# A lower bound from local energies: 6 electrons in 5 orbitals of methyl hydroperoxide with its C–O2 bond stretched to 3.00 Å

Methyl hydroperoxide (CH₄O₂, SMILES COO, with its heavy atoms numbered from the left), with its C–O2 bond stretched from 1.40 to 3.00 Å. Bond lengths in Å: C–H5 1.09. We keep 6 electrons in 5 atom-centred combinations of RHF/def2-SVP orbitals, and freeze the other 20. They are 1 = p(C→O2), 2 = p(O2→C), 3 = sp(C→H5), 4 = s(H5), 5 = pz(O2). Only the Coulomb integrals (pp|qq) and the larger exchange integrals (pq|pq) are kept, and the mean field of the others is included in h. Off-diagonal elements of h that are smaller than 20 millihartree are dropped.

H = Σ h_pq E_pq + ½ Σ (pq|rs) (E_pq E_rs − δ_qr E_ps), where E_pq = a†_p↑ a_q↑ + a†_p↓ a_q↓. It is defined by these rounded integrals, in units of 10 millihartree, with h_pq = h_qp and (pq|rs) = (qp|rs) = (rs|pq). Any others are zero.
h11 = −191, h22 = −265, h33 = −201, h44 = −164, h55 = −268, h12 = −5, h13 = −4, h14 = 3, h34 = −39
(11|11) = 59, (11|22) = 22, (11|33) = 58, (11|44) = 36, (11|55) = 20, (22|22) = 75, (22|33) = 19, (22|44) = 15, (22|55) = 69, (33|33) = 81, (33|44) = 50, (33|55) = 17, (44|44) = 81, (44|55) = 15, (55|55) = 80
(13|13) = 6, (25|25) = 4

Proved bounds are rounded outwards, and the gaps between them come from the printed numbers. Means, estimates and other approximate numbers below are rounded one at a time, so a list of them can miss its exact total in the last digit, and one that shows as zero may just be small. The bounds and gains that are used to compare choices come from unrounded coefficients, so a proof with rounded ones can differ from them. Choices that are combined are tuned again together, so their gains do not simply add.

The aim is to bound the lowest energy E with three up and three down electrons from below, using only a guess at the sizes of the ground state's amplitudes.

## A trial state

For an upper bound use a Gutzwiller state ψ. Start from the determinant with these molecular orbitals, given as unnormalized combinations of orbitals 1 to 5:
two electrons in each of (8, 50, 0, −1, 0), (1, 0, 49, 50, 0) and (0, 0, 0, 0, 1)
Expand it in occupations of the original orbitals, and multiply each term by g_p for every doubly occupied p, with g = (0.75, 0.1, 0.95, 0.7, 0.75).
Let z1 be the number of electrons in orbital 1 minus one, m1 its up electrons minus its down electrons, and so on. Summing exactly over the determinants of ψ gives, after rounding,
⟨z⟩ ≈ (−0.16, 0.16, 0.11, −0.10, 1.00)
⟨z²⟩ ≈ (0.17, 0.17, 0.41, 0.41, 1.00)
The off-diagonal elements of h contribute −82.64 to its energy and the rest of H −827.50, both rounded up, so E ≤ −910.14.

## One square for each pair of determinants

Choose any positive number u_I for each determinant I. If H connects I and J by the element t, take the vector v = u_J |I⟩ ± u_I |J⟩, with the sign of t. The nonnegative operator |t| v v†/(u_I u_J) has that same element, and has |t| u_J/u_I and |t| u_I/u_J on its diagonal. Subtracting one of these for every such pair leaves a diagonal operator, with the values
e_I = H_II − Σ_J |H_IJ| u_J/u_I, summed over J ≠ I.
So E is at least the lowest of these local energies, which is Barta's inequality. The off-diagonal elements of H are the h_pq, for an electron that moves between p and q, and the exchange integrals (pq|pq), for two opposite spins that change places or a pair that moves. Measure the local energies from −845, the lowest H_II, and write a determinant by what each orbital holds.

Taking every u = 1 gives Gershgorin's bound.

The lowest local energies are those of these determinants, and of any with the same sum:
|↑↓↑↓2⟩: 0 − 2·39 − 2·5 − 2·3 = −94
|↑↓↓↑2⟩: 6 − 2·39 − 2·5 − 2·4 − 6 = −96
|↑2↓↑↓⟩: 8 − 2·39 − 2·4 − 6 − 5 = −89
So E ≥ −845 − 96 = −941. The mean local energy, weighted by u², is about 26.48.
That mean is the energy of u itself when the signs are ignored, so no choice of u can give a bound above it.

## Improving the guess

Raising u for a determinant raises its own local energy and lowers its neighbours'. So u should grow where the local energy is lowest. Take u to be a product of factors g^f, like a Jastrow factor, where each f is a simple function of the occupations. These are the families to try:
- each orbital's charge: z1, z2, z3, z4, z5
- Gutzwiller factors: z1², z2², z3², z4², z5²
- spins across the strong hops: m3 m4
- charges across the strong hops: z3 z4
- both ends of a strong hop charged: z3² z4²
- other pairs of charges: z1 z2, z1 z3, z1 z4, z1 z5, z2 z5
- other coupled spins: m1 m2, m1 m3, m1 m4, m2 m5
A family is promising if it accounts for much of the variation in the local energy. So each round shows the share of its variance, weighted by u², that a least-squares fit gains from the family. But the bound depends only on the lowest local energies, so a family helps only if it tells those determinants from their neighbours. The last column is the lowest local energy with that family added, when all the g are tuned to make it highest (computed, not proved). We take the best by that column, for up to four rounds. After each choice we tune the g with a preference for values near 1, round them, and then adjust them in steps of 0.01 to raise the bound. That preference, as well as the rounding, can leave the bound below the value in the table.

## Round 1

| family | share of the variance | lowest local energy |
| --- | --- | --- |
| each orbital's charge | 70% | −96.0 |
| Gutzwiller factors | 13% | −87.0 |
| spins across the strong hops | 8% | −86.0 |
| charges across the strong hops | 26% | −88.1 |
| both ends of a strong hop charged | 4% | −87.5 |
| other pairs of charges | 16% | −88.3 |
| other coupled spins | 1% | −84.4 |

Take other coupled spins. Tuning, rounding and adjusting the g gives
u = 0.51^(m1 m2) · 1.36^(m1 m3) · 1.33^(m1 m4) · 4.19^(m2 m5)

The lowest local energies are those of these determinants, and of any with the same sum, where the ratios are shown rounded:
|↑2↓↑↓⟩: 8 − 86·1.02256 − 6·0.56532 − 5·0.24405 ≈ −84.55
|02202⟩: 25 − 84·1.000 − 10·1.961 − 8·0.735 ≈ −84.49
|022↑↓⟩: 26 − 5·10.93 − 48·1.00 − 4·0.98 − 4·0.55 − 5·0.35 ≈ −84.52
So E ≥ −845 − 84.56 = −929.56. The mean local energy, weighted by u², is about 48.07.

## Round 2

| family | share of the variance | lowest local energy |
| --- | --- | --- |
| each orbital's charge | 74% | −84.1 |
| Gutzwiller factors | 17% | −81.7 |
| spins across the strong hops | 13% | −82.7 |
| charges across the strong hops | 35% | −83.3 |
| both ends of a strong hop charged | 10% | −83.0 |
| other pairs of charges | 14% | −82.1 |

Take Gutzwiller factors. Tuning, rounding and adjusting the g gives
u = 0.54^(m1 m2) · 1.35^(m1 m3) · 1.34^(m1 m4) · 0.95^(z1²) · 1.84^(z2²) · 1.32^(z3²) · 0.69^(z4²)

The lowest local energies are those of these determinants, and of any with the same sum, where the ratios are shown rounded:
|↑↓↑↓2⟩: 0 − 78·0.90405 − 10·0.93693 − 6·0.35135 ≈ −81.99
|↑↓↓↑2⟩: 6 − 78·0.9176 − 10·0.9510 − 8·0.6822 − 6·0.1624 ≈ −81.51
|02202⟩: 25 − 78·1.098 − 10·1.059 − 6·1.000 − 8·0.591 ≈ −81.96
So E ≥ −845 − 82 = −927. The mean local energy, weighted by u², is about 27.02.

## Round 3

| family | share of the variance | lowest local energy |
| --- | --- | --- |
| each orbital's charge | 62% | −72.5 |
| spins across the strong hops | 0% | −81.7 |
| charges across the strong hops | 39% | −77.3 |
| both ends of a strong hop charged | 0% | −79.0 |
| other pairs of charges | 24% | −71.0 |

Take other pairs of charges. Tuning, rounding and adjusting the g gives
u = 0.61^(m1 m2) · 1.82^(m1 m3) · 1.77^(m1 m4) · 1.19^(m2 m5) · 0.48^(z1²) · 0.66^(z2²) · 0.92^(z3²) · 0.95^(z4²) · 0.61^(z1 z2) · 1.17^(z1 z3) · 1.37^(z1 z4) · 0.94^(z1 z5) · 1.8^(z2 z5)

The lowest local energies are those of these determinants, and of any with the same sum, where the ratios are shown rounded:
|↑↓↑↓2⟩: 0 − 78·0.850 − 5·0.590 − 5·0.161 − 3·0.210 − 3·0.186 ≈ −71.24
|↑↓202⟩: 24 − 39·1.1765 − 39·1.1127 − 5·0.7103 − 4·0.2184 − 3·0.2802 − 5·0.1413 ≈ −71.25
|02202⟩: 25 − 78·0.9771 − 10·1.4078 − 8·0.6093 − 6·0.1752 ≈ −71.22
So E ≥ −845 − 71.26 = −916.26. The mean local energy, weighted by u², is about 40.72.

## Round 4

| family | share of the variance | lowest local energy |
| --- | --- | --- |
| each orbital's charge | 41% | −67.4 |
| spins across the strong hops | 0% | −71.0 |
| charges across the strong hops | 41% | −70.8 |
| both ends of a strong hop charged | 0% | −70.4 |

Take each orbital's charge. Tuning, rounding and adjusting the g gives
u = 0.58^(m1 m2) · 1.73^(m1 m3) · 1.67^(m1 m4) · 1.56^(m2 m5) · 0.6^(z1²) · 0.54^(z2²) · 0.94^(z3²) · 0.88^(z4²) · 0.59^(z1 z2) · 1.53^(z1 z3) · 1.75^(z1 z4) · 0.94^(z1 z5) · 1.11^(z2 z5) · 0.92^(z1) · 1.62^(z2) · 0.84^(z3) · 0.76^(z4) · 1.07^(z5)

The lowest local energies are those of these determinants, and of any with the same sum, where the ratios are shown rounded:
|↑↓↑↓2⟩: 0 − 39·0.883 − 39·0.722 − 5·0.639 − 5·0.148 − 3·0.192 − 3·0.148 ≈ −67.55
|↑↓↓↑2⟩: 6 − 39·0.9471 − 39·0.7753 − 5·0.6861 − 4·0.2280 − 4·0.2151 − 5·0.1587 − 6·0.1206 ≈ −67.89
|02202⟩: 25 − 78·0.9563 − 10·1.3201 − 8·0.5443 − 6·0.1205 ≈ −67.87
So E ≥ −845 − 67.9 = −912.9. The mean local energy, weighted by u², is about 11.84.

## Where the slack is

The bound is about 2.76 below the upper bound. In ψ the squares account for 1.94 of that, and local energies above the lowest for 0.81. Rounding accounts for the remaining 0.01. A perfect u would give about −911.32 (computed, not proved), which is the lowest energy if every off-diagonal element of H is made negative. The rest of the way to E is the price of ignoring the signs, which can't all be favourable around every loop of moves.

## Result

So −912.90 ≤ E ≤ −910.14 is proved for this Hamiltonian. The window is 2.76 wide (about 28 millihartree). Diagonalizing in floating point gives E ≈ −910.49, which isn't part of the proof.